Ground-state phase diagram of the hard-core lattice gas on the rectangular lattice

The infinite rectangular lattice consists of the integer points (x, y), with metric R² = x² + 2y². Each site has an occupation n = 0 or 1, and H = Σ V nᵢnⱼ − Σ μ nᵢ, counting each pair once, with couplings labelled by symmetry class. No two particles may form a pair of class 1, 2, 3, 4 or 5.

class | R² | example | pairs per site
1 | 1 | (0,0) to (1,0) | 1
2 | 2 | (0,0) to (0,1) | 1
3 | 3 | (0,0) to (1,1) | 2
4 | 4 | (0,0) to (2,0) | 1
5 | 6 | (0,0) to (2,1) | 2
6 | 8 | (0,0) to (0,2) | 1
7 | 9 | (0,0) to (1,2) | 2
7′ | 9 | (0,0) to (3,0) | 1

Bound the ground-state energy per site, E₀, for all real V₆, V₇, V₇′ and μ.

With spatial averages θ = ⟨n⟩ and P = ⟨nᵢnⱼ⟩, the energy per site is E = −μθ + V₆P₆ + 2V₇P₇ + V₇′P₇′. An inequality that holds in every state of a small cluster can be averaged over all the cluster's symmetry images. That makes it a linear constraint on these moments in any configuration, periodic or not. Below, a, b, c, … are the values on a cluster's sites, in order, and brackets give the classes of their pairs.

On the pair a (0,0), b (3,0) [in class 7′], L₁ = ⟨a(1−b)⟩ = θ − P₇′ ≥ 0.
On the 4-site cluster a (−1,0), b (0,0), c (1,0), d (0,2) [ab, ac, bc excluded; bd in class 6; ad, cd in 7], the integer N = a+b+c−d has ⟨N⟩ = 2θ and ⟨N²⟩ = 4θ − 2P₆ − 4P₇, so N(N−1) ≥ 0 gives L₂ = θ − P₆ − 2P₇ ≥ 0.
On a (0,−1), b (1,−1), c (−1,0), d (0,0), e (1,0), f (2,0), g (0,1), k (1,1) [ab, ac, ad, ae, af, bc, bd, be, bf, cd, ce, cg, ck, de, df, dg, dk, ef, eg, ek, fg, fk, gk excluded; ag, bk in 6; ak, bg in 7; cf in 7′], N = a+b+c+d+e+f+g+k has ⟨N⟩ = 8θ and ⟨N²⟩ = 8θ + 4P₆ + 4P₇ + 2P₇′, so (N−1)(N−2) ≥ 0 gives L₃ = 1 − 8θ + 2P₆ + 2P₇ + P₇′ ≥ 0.
On a (−1,0), b (0,0), c (1,0), d (2,0), e (−1,1), f (0,1), g (1,1), k (2,1), l (0,2), m (1,2), add these lines, whose means follow the arrows:
  −(b + c + e + f + g + k + l + m) → −8θ
  bl + cm → 2P₆
  al + bm + cl + dm → 4P₇
  ek − ad → 0, in class 7′
Over 25 allowed states the least sum is −1, so L₄ = 1 − 8θ + 2P₆ + 4P₇ ≥ 0.
On a (−1,0), b (0,0), c (1,0), d (2,0), e (−1,1), f (0,1), g (1,1), k (2,1), l (0,2), m (1,2), o (2,2), add:
  d − (b + c + e + f + g + k + l + m + o) → −8θ
  bl + cm + do → 3P₆
  2al + bm + cl + co + dm → 6P₇
  ek − 2ad → −P₇′
  eo − de → 0, in a further class 8, with R² = 11
  bo − dl → 0, in a further class 9, with R² = 12
Over 33 allowed states the least sum is −1, so L₅ = 1 − 8θ + 3P₆ + 6P₇ − P₇′ ≥ 0.

These, with the obvious P₆ ≥ 0, P₇ ≥ 0 and P₇′ ≥ 0, enclose a polytope with 7 vertices. As E is linear, its least value at a vertex bounds E₀ from below.

vertex | k with Lₖ = 0 | θ | P₆ | P₇ | P₇′ | E
I | 1, 2 | 0 | 0 | 0 | 0 | 0
II | 1, 2, 4, 5 | 1/6 | 1/6 | 0 | 1/6 | (V₆ + V₇′ − μ)/6
III | 2, 3, 4 | 1/6 | 1/6 | 0 | 0 | (V₆ − μ)/6
IV | 1, 2, 3, 4, 5 | 1/6 | 0 | 1/12 | 1/6 | (V₇ + V₇′ − μ)/6
V | 2, 3 | 1/7 | 0 | 1/14 | 0 | (V₇ − μ)/7
VI | 3, 4, 5 | 1/8 | 0 | 0 | 0 | −μ/8
VII | 1, 5 | 1/9 | 0 | 0 | 1/9 | (V₇′ − μ)/9

Periodic structures realize these:
I: the empty lattice.
II: particles only where 2x + 3y ≡ 0 mod 6 (6-site cell).
III: particles only where x + 3y ≡ 0 mod 6 (6-site cell).
IV: particles only where 2x − y ≡ 0 mod 6 (6-site cell).
V: particles only where 2x − y ≡ 0 mod 7 (7-site cell).
VI: particles only at (0,0), with periods (2,2), (2,−2) (8-site cell).
VII: particles only at (0,0), with periods (3,0), (0,3) (9-site cell).

As all 7 are realized, the bound is always exact. A realized vertex is a ground state wherever no adjacent vertex (in brackets) is lower, for example:
V: μ ≥ V₇ (I), 7V₆ ≥ 6V₇ + μ (III), V₇ + 7V₇′ ≥ μ (IV), μ ≥ 8V₇ (VI).
VI: μ ≥ 0 (I), 4V₆ + 4V₇′ ≥ μ (II), 4V₆ ≥ μ (III), 4V₇ + 4V₇′ ≥ μ (IV), 8V₇ ≥ μ (V), 8V₇′ + μ ≥ 0 (VII).
VII: μ ≥ V₇′ (I), 3V₆ + V₇′ ≥ μ (II), 3V₇ + V₇′ ≥ μ (IV), 8V₇′ + μ ≤ 0 (VI).

The last table starts from the box in which each moment has its own range, and admits the Lₖ by cluster size. It counts the region's vertices and those that a structure realizes. The searches whose results were kept took 0.2 s, with candidate clusters and inequalities already listed.

inequalities | vertices | realized | relative volume
none | 16 | 1 | 32900
up to 2 sites | 12 | 1 | 16400
up to 4 sites | 7 | 1 | 2050
up to 8 sites | 7 | 5 | 1.22
up to 10 sites | 7 | 6 | 1.03
up to 11 sites | 7 | 7 | 1.00